Keeping one direction of a positive remainder for a linear rotor in an axial field

(a) A linear rotor has H = L² + V with V = 10 cos²θ − cos³θ, in units of its rotational constant. E₀ is its lowest energy with L_z = 1. Compare V with a solvable potential, then improve that bound by the Cauchy–Schwarz inequality.
(b) As in (a), with V = 10 cos²θ − 10 cos³θ.

Bounds are rounded outwards (lower ones down, upper ones up). Percentages come from the rounded numbers as printed.

(a) Writing ψ = f(θ) sin θ e^(iϕ) turns H into −∇² + V on f, where ∇²f = f″ + 3f′ cot θ, with weight sin³θ, and V gains the constant 2. With c = cos θ ∈ [−1, 1] and the constant 2 included, V = −c³ + 10c² + 2.

Without V, H₀ has the levels n(n + 3), with φ = 1 at energy e₀ = 0 and a gap Δ = 4 above it. The remainder P = V − 2 is nonnegative,
  V − 2 = 10c² − c³ = c²(10 − c) ≥ 0
and dropping it gives E₀ ≥ 2.

Keep instead P ≥ |Pφ⟩⟨Pφ|/⟨P⟩ and H₀ ≥ e₀ + Δ(1 − |φ⟩⟨φ|). Their sum exceeds e₀ by at least the lower eigenvalue δ of a 2 × 2 matrix on the span of φ and Pφ, with trace Δ + ⟨P²⟩/⟨P⟩ and determinant Δ⟨P⟩. Averaging over the normalized measure, ⟨cⁿ⁺²⟩/⟨cⁿ⟩ = (n + 1)/(n + 5) and odd moments vanish, so ⟨c²⟩ = 1/5, ⟨c⁴⟩ = 3/35 and ⟨c⁶⟩ = 1/21. Then
  ⟨P⟩ = ⟨−c³ + 10c²⟩ = 2
  ⟨P²⟩ = ⟨c⁶ − 20c⁵ + 100c⁴⟩ = 1/21 + 60/7 = 181/21
  trace = 4 + (181/21)/2 = 349/42 and determinant = 8
so E₀ ≥ 2 + δ = 2 + 349/84 − √((349/84)² − 8) > 3.111. From above, φ itself gives E₀ ≤ 2 + 2 = 4.

Take f = 1 − c²/2, so that f′ = c sin θ. With the same moments,
  norm = ⟨c⁴/4 − c² + 1⟩ = 3/140 − 1/5 + 1 = 23/28
  kinetic = ⟨−c⁴ + c²⟩ = −3/35 + 1/5 = 4/35
  potential = ⟨−c⁷/4 + 5c⁶/2 + c⁵ − 19c⁴/2 − c³ + 8c² + 2⟩ = 5/42 − 57/70 + 8/5 + 2 = 61/21
and E₀ ≤ (4/35 + 61/21)/(23/28) = 1268/345 < 3.676.

So 3.111 ≤ E₀ ≤ 3.676, a gap of 16% of the height above the bottom of the well. Numerically (uncertified) E₀ ≈ 3.6410. On the same scale the lower bounds 2.000 and 3.111 miss it by 45% and 15%, and the upper bounds 4.000 and 3.676 by 9.9% and 0.96%. The projection recovers 68% of what dropping P lost.

(b) With c = cos θ ∈ [−1, 1] and the constant 2 included, V = −10c³ + 10c² + 2.

Without V, H₀ has the levels n(n + 3), with φ = 1 at energy e₀ = 0 and a gap Δ = 4 above it. The remainder P = V − 2 is nonnegative,
  V − 2 = 10c² − 10c³ = 10c²(1 − c) ≥ 0
and dropping it gives E₀ ≥ 2.

Averaging over the normalized measure, ⟨cⁿ⁺²⟩/⟨cⁿ⟩ = (n + 1)/(n + 5) and odd moments vanish, so ⟨c²⟩ = 1/5, ⟨c⁴⟩ = 3/35 and ⟨c⁶⟩ = 1/21. Then
  ⟨P⟩ = ⟨−10c³ + 10c²⟩ = 2
  ⟨P²⟩ = ⟨100c⁶ − 200c⁵ + 100c⁴⟩ = 100/21 + 60/7 = 40/3
  trace = 4 + (40/3)/2 = 32/3 and determinant = 8
so E₀ ≥ 2 + δ = 2 + 16/3 − √((16/3)² − 8) = 22/3 − 2√46/3 > 2.811. From above, φ itself gives E₀ ≤ 2 + 2 = 4.

Take f = 1 + c/2 − c²/2, so that f′ = (c − 1/2) sin θ. With the same moments,
  norm = ⟨c⁴/4 − c³/2 − 3c²/4 + c + 1⟩ = 3/140 − 3/20 + 1 = 61/70
  kinetic = ⟨−c⁴ + c³ + 3c²/4 − c + 1/4⟩ = −3/35 + 3/20 + 1/4 = 11/35
  potential = ⟨−5c⁷/2 + 15c⁶/2 + 5c⁵/2 − 17c⁴ − c³ + 17c²/2 + 2c + 2⟩ = 5/14 − 51/35 + 17/10 + 2 = 13/5
and E₀ ≤ (11/35 + 13/5)/(61/70) = 204/61 < 3.345.

So 2.811 ≤ E₀ ≤ 3.345, a gap of 16% of the height above the bottom of the well. Numerically (uncertified) E₀ ≈ 3.3277. On the same scale the lower bounds 2.000 and 2.811 miss it by 40% and 16%, and the upper bounds 4.000 and 3.345 by 20% and 0.52%. The projection recovers 61% of what dropping P lost.